A sum of squares for the Hubbard model on a square

The operator cᵢσ removes an electron of spin σ, with nᵢσ = c†ᵢσcᵢσ and nᵢ = nᵢ↑ + nᵢ↓. Summing over both spins, over all sites and over the bonds 1–2, 1–4, 2–3, 3–4, H = −Σ t(c†ᵢσcⱼσ + h.c.) + Σ U nᵢ↑nᵢ↓. There are N particles. Enclose the lowest eigenvalue E₀ for
  t = 2 on 1–2 and 1 elsewhere; U = 4; N = 4

Bounds are rounded outwards (lower ones down, upper ones up). Unless stated otherwise, percentages come from the rounded numbers as printed.

The aim is to write the energy as a constant plus squares A†A, whose means cannot be negative. H is unchanged by complex conjugation, ↑ ↔ ↓ and the site permutation (1 2)(3 4). Average the ground state over the group that these generate, and write ≃ between operators that then have equal means. Then H ≃ −8c†₁↑c₂↑ − 8c†₁↑c₄↑ − 4c†₃↑c₄↑ + 8n₁↑n₁↓ + 8n₃↑n₃↓. Take
  A₁ = 2n₂↓c₂↑ − 3n₄↓c₄↑
    A₁†A₁ = 4n₂↑n₂↓ + 9n₄↑n₄↓ − (6n₂↓n₄↓c†₂↑c₄↑ + h.c.) ≃ 4n₁↑n₁↓ + 9n₃↑n₃↓ − 12n₁↑n₃↑c†₁↓c₃↓
  A₂ = 4c₁↑ − 3c₂↑ + 2c₃↑ − 2c₄↑ − 3n₂↓c₂↑
    A₂†A₂ = 16n₁↑ + 9n₂↑ + 4n₃↑ + 4n₄↑ + 27n₂↑n₂↓ − (12c†₁↑c₂↑ − 8c†₁↑c₃↑ + 8c†₁↑c₄↑ + 6c†₂↑c₃↑ − 6c†₂↑c₄↑ + 4c†₃↑c₄↑ + 12n₂↓c†₁↑c₂↑ + 6n₂↓c†₂↑c₃↑ − 6n₂↓c†₂↑c₄↑ + h.c.) ≃ 25n₁↑ + 8n₃↑ − 24c†₁↑c₂↑ + 28c†₁↑c₃↑ − 28c†₁↑c₄↑ − 8c†₃↑c₄↑ + 27n₁↑n₁↓ − 24n₁↑c†₁↓c₂↓ + 12n₁↑c†₁↓c₃↓ − 12n₁↑c†₁↓c₄↓
  A₃ = 11c†₁↑ + 5c†₂↑ + 2c†₃↑ + 4c†₄↑ − 7n₁↓c†₁↑
    A₃†A₃ = 166 − 121n₁↑ − 105n₁↓ − 25n₂↑ − 4n₃↑ − 16n₄↑ + 105n₁↑n₁↓ − (55c†₁↑c₂↑ + 22c†₁↑c₃↑ + 44c†₁↑c₄↑ + 10c†₂↑c₃↑ + 20c†₂↑c₄↑ + 8c†₃↑c₄↑ − 35n₁↓c†₁↑c₂↑ − 14n₁↓c†₁↑c₃↑ − 28n₁↓c†₁↑c₄↑ + h.c.) ≃ 166 − 251n₁↑ − 20n₃↑ − 110c†₁↑c₂↑ − 84c†₁↑c₃↑ − 108c†₁↑c₄↑ − 16c†₃↑c₄↑ + 105n₁↑n₁↓ + 70n₁↑c†₁↓c₂↓ + 28n₁↑c†₁↓c₃↓ + 56n₁↑c†₁↓c₄↓
  A₄ = 4c†₃↑ + 13c†₄↑ + 5n₂↓c†₂↑ − 11n₄↓c†₄↑
    A₄†A₄ = 185 + 25n₂↓ − 16n₃↑ − 169n₄↑ − 165n₄↓ − 25n₂↑n₂↓ + 165n₄↑n₄↓ − (52c†₃↑c₄↑ + 20n₂↓c†₂↑c₃↑ + 65n₂↓c†₂↑c₄↑ − 44n₄↓c†₃↑c₄↑ − 55n₂↓n₄↓c†₂↑c₄↑ + h.c.) ≃ 185 + 25n₁↑ − 350n₃↑ − 104c†₃↑c₄↑ − 25n₁↑n₁↓ + 165n₃↑n₃↓ − 130n₁↑c†₁↓c₃↓ − 40n₁↑c†₁↓c₄↓ + 88n₃↑c†₃↓c₄↓ + 110n₁↑n₃↑c†₁↓c₃↓
  A₅ = c†₄↑c₃↑ − 3n₄↑n₄↓
    A₅†A₅ = n₃↑ − n₃↑n₄↑ + 9n₄↑n₄↓ − (3n₄↓c†₃↑c₄↑ + h.c.) ≃ n₃↑ + 9n₃↑n₃↓ − n₃↑n₄↑ − 6n₃↑c†₃↓c₄↓
  (Σn − 4) ≃ −4 + 4n₁↑ + 4n₃↑, whose mean is 0
Let W = 9A₁†A₁ + 6A₂†A₂ + 2A₃†A₃ + A₄†A₄ + 14A₅†A₅ + 82(Σn − 4), and compare it with the energy term by term:
operator | coefficient in W | in 48H
c†₁↑c₂↑ | 6·(−24) + 2·(−110) = −364 | −384
c†₁↑c₄↑ | 6·(−28) + 2·(−108) = −384 | −384
c†₃↑c₄↑ | 6·(−8) + 2·(−16) − 104 = −184 | −192
n₁↑n₁↓ | 9·4 + 6·27 + 2·105 − 25 = 383 | 384
n₃↑n₃↓ | 9·9 + 165 + 14·9 = 372 | 384
n₁↑n₃↑c†₁↓c₃↓ | 9·(−12) + 110 = 2 | 0
n₁↑ | 6·25 + 2·(−251) + 25 + 82·4 = 1 | 0
c†₁↑c₃↑ | 6·28 + 2·(−84) = 0 | 0
n₁↑c†₁↓c₂↓ | 6·(−24) + 2·70 = −4 | 0
n₃↑ | 6·8 + 2·(−20) − 350 + 14 + 82·4 = 0 | 0
n₁↑c†₁↓c₄↓ | 6·(−12) + 2·56 − 40 = 0 | 0
n₁↑c†₁↓c₃↓ | 6·12 + 2·28 − 130 = −2 | 0
n₃↑c†₃↓c₄↓ | 88 + 14·(−6) = 4 | 0
n₃↑n₄↑ | 14·(−1) = −14 | 0
1 | 2·166 + 185 + 82·(−4) = 189 | 0
So 48H ≃ W − 189 − n₁↑ − 20c†₁↑c₂↑ − 8c†₃↑c₄↑ + n₁↑n₁↓ + 12n₃↑n₃↓ + 14n₃↑n₄↑ + 4n₁↑c†₁↓c₂↓ + 2n₁↑c†₁↓c₃↓ − 4n₃↑c†₃↓c₄↓ − 2n₁↑n₃↑c†₁↓c₃↓. As ⟨W⟩ ≥ 0 and products of n's have means in [0, 1] and the other terms in [−½, ½], E₀ ≥ (−189 − 1 − 10 − 4 − 2 − 1 − 2 − 1)/48 = −35/8 = −4.375.

For an upper bound, take the product (unnormalized; a ket lists its sites' occupations 0, ↑, ↓ or 2, and its own creation operators stand in the order of those sites, ↑ before ↓):
  3|20⟩ + 5|↑↓⟩ − 5|↓↑⟩ + 3|02⟩ on sites 1 and 2, with ⟨c†₁↑c₂↑⟩ = ⟨c†₁↓c₂↓⟩ = 15/34, ⟨n₁↑n₁↓⟩ = ⟨n₂↑n₂↓⟩ = 9/68
  2|20⟩ + 5|↑↓⟩ − 5|↓↑⟩ + 2|02⟩ on sites 3 and 4, with ⟨c†₃↑c₄↑⟩ = ⟨c†₃↓c₄↓⟩ = 10/29, ⟨n₃↑n₃↓⟩ = ⟨n₄↑n₄↓⟩ = 2/29
The blocks are created one after another. Between two of them, hopping has mean 0, and densities are independent. This gives −8·(15/34) − 4·(10/29) = −2420/493 from the hopping and 8·(9/68) + 8·(2/29) = 794/493 from the interaction. So ⟨H⟩ = −1626/493 ≤ −3.2981.

Hence −4.375 ≤ E₀ ≤ −3.2981, a gap of 22% of the energy that the trial state gains by hopping (4.909). Numerically (uncertified) E₀ ≈ −3.4687, so the lower bound has 84% of the slack. Of the unrounded lower bound's slack in the ground state, in shares rounded to add up, the squares in turn hold 17%, 9%, 17%, 26%, 6%, and the leftover terms 25%.